Bazley against Temple for masses 1, 1 and 20 and charges −3/4, −1 and 6

In the 3D continuum (ħ = 1), three particles with masses 1, 1 and 20 and charges −3/4, −1 and 6 have
H = p₁²/2 + p₂²/2 + p₃²/40 + 3/(4r₁₂) − 9/(2r₁₃) − 6/r₂₃.
E is the bottom of the spectrum at zero total momentum, with no exchange symmetry imposed.

Final and intermediate bounds are rounded outwards (lower ones down, upper ones up), with the masses around a fixed centre rounded up. Gaps come from the printed bounds.

1. Bazley's projection. Since p₃² = (p₁ + p₂)² = −p₁²/2 + p₂²/3 + (2/3)((3/2)p₁ + p₂)², the kinetic energy is at least that of masses 1.03 and 0.984 around a fixed centre. Without 3/(4r₁₂) the ground state is exp(−4.635r₁₃ − 5.904r₂₃), at −10.42875 − 17.712 = −28.14075, and the next level is 7.8215625 higher. That alone gives E ≥ −28.141. The bare ground state has ⟨r₁₂⟩ = 3/9.27 + 3/11.808 − (3·4.635² + 7·4.635·5.904 + 3·5.904²)/(2·10.539³) ≤ 0.4237, so by Cauchy–Schwarz 3/(4r₁₂) is at least (3/4)/0.4237 times its projector. That lifts this one state and leaves the next level where it is.
E ≥ −28.14075 + min((3/4)/0.4237, 7.8215625) ≥ −26.371. It also shows that H's second level is at least −20.320.

2. Unscreened exponents. For ψ = exp(−4.29r₁₃ − 5.71r₂₃),
Hψ/ψ = −26.779305 + 0.0045/r₁₃ − 0.0045/r₂₃ + 3/(4r₁₂) − 1.224795·cos θ, with θ the angle at 3.
1/r₁₃ has mean and standard deviation 4.29, and 1/r₂₃ has 5.71; cos θ has mean 0 and variance 1/3. These are independent. Particle 2's cloud has the potential 1/r − (5.71 + 1/r)e^(−11.42r), and ⟨1/r₁₂²⟩ = ∫k dk/((1 + k²/73.6164)(1 + k²/130.4164))².
⟨1/r₁₂⟩ = 4.29·5.71·(4.29² + 3·4.29·5.71 + 5.71²)/10³ ≈ 3.049639
⟨1/r₁₂²⟩ = 2·24.4959²·51.0082/14.2² − 8·24.4959⁴·ln(5.71/4.29)/14.2³ ≈ 15.93659, so Var(1/r₁₂) ≈ 6.6363
⟨1/(r₁₂r₁₃)⟩ = 4.29²·5.71·15.71/10² ≈ 16.50923, so their covariance is about 3.4263
⟨1/(r₁₂r₂₃)⟩ = 5.71²·4.29·14.29/10² ≈ 19.98765, so their covariance is about 2.5742
⟨cos θ/r₁₂⟩ = 24.4959²/10³ ≈ 0.60005
H's mean is −26.779305 + 0.0045·4.29 − 0.0045·5.71 + (3/4)·3.049639, between −24.499 and −24.498, so E ≤ −24.498. Its variance, about (0.0045·4.29)² + (0.0045·5.71)² + 1.224795²/3 + (9/16)·6.6363 + 0.00675·3.4263 − 0.00675·2.5742 − 1.8371925·0.60005, is at most 3.138.
Temple's inequality, mean − variance/(second level − mean), gives E ≥ −24.499 − 3.138/(24.498 − 20.320) ≥ −25.251.

3. Screened exponents. For ψ = exp(−4r₁₃ − 5.6r₂₃),
Hψ/ψ = −24.864 − 0.3/r₁₃ − 0.12/r₂₃ + 3/(4r₁₂) − 1.12·cos θ.
1/r₁₃ has mean and standard deviation 4, and 1/r₂₃ has 5.6.
⟨1/r₁₂⟩ = 4·5.6·(4² + 3·4·5.6 + 5.6²)/9.6³ ≈ 2.900463
⟨1/r₁₂²⟩ = 2·22.4²·47.36/15.36² − 8·22.4⁴·ln(5.6/4)/15.36³ ≈ 14.43754, so Var(1/r₁₂) ≈ 6.0249
⟨1/(r₁₂r₁₃)⟩ = 4²·5.6·15.2/9.6² ≈ 14.77778, so their covariance is about 3.1759
⟨1/(r₁₂r₂₃)⟩ = 5.6²·4·13.6/9.6² ≈ 18.51111, so their covariance is about 2.2685
⟨cos θ/r₁₂⟩ = 22.4²/9.6³ ≈ 0.56713
H's mean is −24.864 − 0.3·4 − 0.12·5.6 + (3/4)·2.900463, between −24.561 and −24.560, so E ≤ −24.560. Its variance, about (0.3·4)² + (0.12·5.6)² + 1.12²/3 + (9/16)·6.0249 − 0.45·3.1759 − 0.18·2.2685 − 1.68·0.56713, is at most 2.909.
Temple's inequality gives E ≥ −24.561 − 2.909/(24.560 − 20.320) ≥ −25.248.

4. Retuned exponents, aimed at Temple's bound. For ψ = exp(−4.15r₁₃ − 5.66r₂₃),
Hψ/ψ = −25.8605025 − 0.1425/r₁₃ − 0.057/r₂₃ + 3/(4r₁₂) − 1.17445·cos θ.
1/r₁₃ has mean and standard deviation 4.15, and 1/r₂₃ has 5.66.
⟨1/r₁₂⟩ = 4.15·5.66·(4.15² + 3·4.15·5.66 + 5.66²)/9.81³ ≈ 2.97881
⟨1/r₁₂²⟩ = 2·23.489²·49.2581/14.8131² − 8·23.489⁴·ln(5.66/4.15)/14.8131³ ≈ 15.2156, so Var(1/r₁₂) ≈ 6.3423
⟨1/(r₁₂r₁₃)⟩ = 4.15²·5.66·15.47/9.81² ≈ 15.6699, so their covariance is about 3.3078
⟨1/(r₁₂r₂₃)⟩ = 5.66²·4.15·13.96/9.81² ≈ 19.2854, so their covariance is about 2.4253
⟨cos θ/r₁₂⟩ = 23.489²/9.81³ ≈ 0.58442
H's mean is −25.8605025 − 0.1425·4.15 − 0.057·5.66 + (3/4)·2.97881, between −24.541 and −24.540, so E ≤ −24.540. Its variance, about (0.1425·4.15)² + (0.057·5.66)² + 1.17445²/3 + (9/16)·6.3423 − 0.21375·3.3078 − 0.0855·2.4253 − 1.761675·0.58442, is at most 2.538.
Temple's inequality gives E ≥ −24.541 − 2.538/(24.540 − 20.320) ≥ −25.143.

Result: −25.143 ≤ E ≤ −24.560. Relative to the trial state's total binding, 24.560, the gaps are 14.6% (no repulsion), 7.4% (Bazley), 2.8% (Temple, unscreened exponents), 2.8% (Temple, screened exponents) and 2.4% (Temple, retuned exponents). A large basis gives −24.581 (uncertified), 0.562 above the lower bound and 0.021 below the upper. By Eckart's inequality, the ground state's weight in exp(−4r₁₃ − 5.6r₂₃) is at least (24.560 − 20.320)/(25.143 − 20.320) ≥ 0.87.

Second case. Three particles with masses 1, 1 and 20 and charges −3/2, −1 and 6 have
H = p₁²/2 + p₂²/2 + p₃²/40 + 3/(2r₁₂) − 9/r₁₃ − 6/r₂₃.

1. Bazley's projection. Since p₃² = (p₁ + p₂)² = p₁²/3 − p₂²/2 + (3/2)((2/3)p₁ + p₂)², the kinetic energy is at least that of masses 0.984 and 1.03 around a fixed centre. Without 3/(2r₁₂) the ground state is exp(−8.856r₁₃ − 6.18r₂₃), at −39.852 − 18.54 = −58.392, and the next level is 13.905 higher. That alone gives E ≥ −58.392. The bare ground state has ⟨r₁₂⟩ = 3/17.712 + 3/12.36 − (3·8.856² + 7·8.856·6.18 + 3·6.18²)/(2·15.036³) ≤ 0.3043, so by Cauchy–Schwarz 3/(2r₁₂) is at least (3/2)/0.3043 times its projector.
E ≥ −58.392 + min((3/2)/0.3043, 13.905) ≥ −53.463. It also shows that H's second level is at least −44.487.

2. Unscreened exponents. For ψ = exp(−8.57r₁₃ − 5.71r₂₃),
Hψ/ψ = −55.675725 − 0.0015/r₁₃ − 0.0045/r₂₃ + 3/(2r₁₂) − 2.446735·cos θ, with θ the angle at 3.
1/r₁₃ has mean and standard deviation 8.57, and 1/r₂₃ has 5.71; cos θ has mean 0 and variance 1/3. These are independent. Particle 2's cloud has the potential 1/r − (5.71 + 1/r)e^(−11.42r), and ⟨1/r₁₂²⟩ = ∫k dk/((1 + k²/293.7796)(1 + k²/130.4164))².
⟨1/r₁₂⟩ = 8.57·5.71·(8.57² + 3·8.57·5.71 + 5.71²)/14.28³ ≈ 4.24914
⟨1/r₁₂²⟩ = 2·48.9347²·106.049/40.8408² − 8·48.9347⁴·ln(8.57/5.71)/40.8408³ ≈ 31.0619, so Var(1/r₁₂) ≈ 13.007
⟨1/(r₁₂r₁₃)⟩ = 8.57²·5.71·19.99/14.28² ≈ 41.1106, so their covariance is about 4.6955
⟨1/(r₁₂r₂₃)⟩ = 5.71²·8.57·22.85/14.28² ≈ 31.3100, so their covariance is about 7.0474
⟨cos θ/r₁₂⟩ = 48.9347²/14.28³ ≈ 0.82234
H's mean is −55.675725 − 0.0015·8.57 − 0.0045·5.71 + (3/2)·4.24914, between −49.341 and −49.340, so E ≤ −49.340. Its variance, about (0.0015·8.57)² + (0.0045·5.71)² + 2.446735²/3 + (9/4)·13.007 − 0.0045·4.6955 − 0.0135·7.0474 − 7.340205·0.82234, is at most 25.11.
Temple's inequality, mean − variance/(second level − mean), gives E ≥ −49.341 − 25.11/(49.340 − 44.487) ≥ −54.516.

3. Screened exponents. For ψ = exp(−8.4r₁₃ − 5r₂₃),
Hψ/ψ = −50.169 − 0.18/r₁₃ − 0.75/r₂₃ + 3/(2r₁₂) − 2.1·cos θ.
1/r₁₃ has mean and standard deviation 8.4, and 1/r₂₃ has 5.
⟨1/r₁₂⟩ = 8.4·5·(8.4² + 3·8.4·5 + 5²)/13.4³ ≈ 3.867464
⟨1/r₁₂²⟩ = 2·42²·95.56/45.56² − 8·42⁴·ln(8.4/5)/45.56³ ≈ 25.85689, so Var(1/r₁₂) ≈ 10.900
⟨1/(r₁₂r₁₃)⟩ = 8.4²·5·18.4/13.4² ≈ 36.15237, so their covariance is about 3.6657
⟨1/(r₁₂r₂₃)⟩ = 5²·8.4·21.8/13.4² ≈ 25.49566, so their covariance is about 6.1583
⟨cos θ/r₁₂⟩ = 42²/13.4³ ≈ 0.73314
H's mean is −50.169 − 0.18·8.4 − 0.75·5 + (3/2)·3.867464, between −49.630 and −49.629, so E ≤ −49.629. Its variance, about (0.18·8.4)² + (0.75·5)² + 2.1²/3 + (9/4)·10.900 − 0.54·3.6657 − 2.25·6.1583 − 6.3·0.73314, is at most 21.89.
Temple's inequality gives E ≥ −49.630 − 21.89/(49.629 − 44.487) ≥ −53.888.

4. Retuned exponents, aimed at Temple's bound. For ψ = exp(−8.5r₁₃ − 5.3r₂₃),
Hψ/ψ = −52.6785 − 0.075/r₁₃ − 0.435/r₂₃ + 3/(2r₁₂) − 2.2525·cos θ.
1/r₁₃ has mean and standard deviation 8.5, and 1/r₂₃ has 5.3.
⟨1/r₁₂⟩ = 8.5·5.3·(8.5² + 3·8.5·5.3 + 5.3²)/13.8³ ≈ 4.03673
⟨1/r₁₂²⟩ = 2·45.05²·100.34/44.16² − 8·45.05⁴·ln(8.5/5.3)/44.16³ ≈ 28.1104, so Var(1/r₁₂) ≈ 11.815
⟨1/(r₁₂r₁₃)⟩ = 8.5²·5.3·19.1/13.8² ≈ 38.4051, so their covariance is about 4.0929
⟨1/(r₁₂r₂₃)⟩ = 5.3²·8.5·22.3/13.8² ≈ 27.9587, so their covariance is about 6.5640
⟨cos θ/r₁₂⟩ = 45.05²/13.8³ ≈ 0.77224
H's mean is −52.6785 − 0.075·8.5 − 0.435·5.3 + (3/2)·4.03673, between −49.567 and −49.566, so E ≤ −49.566. Its variance, about (0.075·8.5)² + (0.435·5.3)² + 2.2525²/3 + (9/4)·11.815 − 0.225·4.0929 − 1.305·6.5640 − 6.7575·0.77224, is at most 19.30.
Temple's inequality gives E ≥ −49.567 − 19.30/(49.566 − 44.487) ≥ −53.367.

Result: −53.367 ≤ E ≤ −49.629. Relative to the trial state's total binding, 49.629, the gaps are 17.7% (no repulsion), 7.7% (Bazley), 9.8% (Temple, unscreened exponents), 8.6% (Temple, screened exponents) and 7.5% (Temple, retuned exponents). A large basis gives −49.706 (uncertified). By Eckart's inequality, the ground state's weight in exp(−8.4r₁₃ − 5r₂₃) is at least (49.629 − 44.487)/(53.367 − 44.487) ≥ 0.57.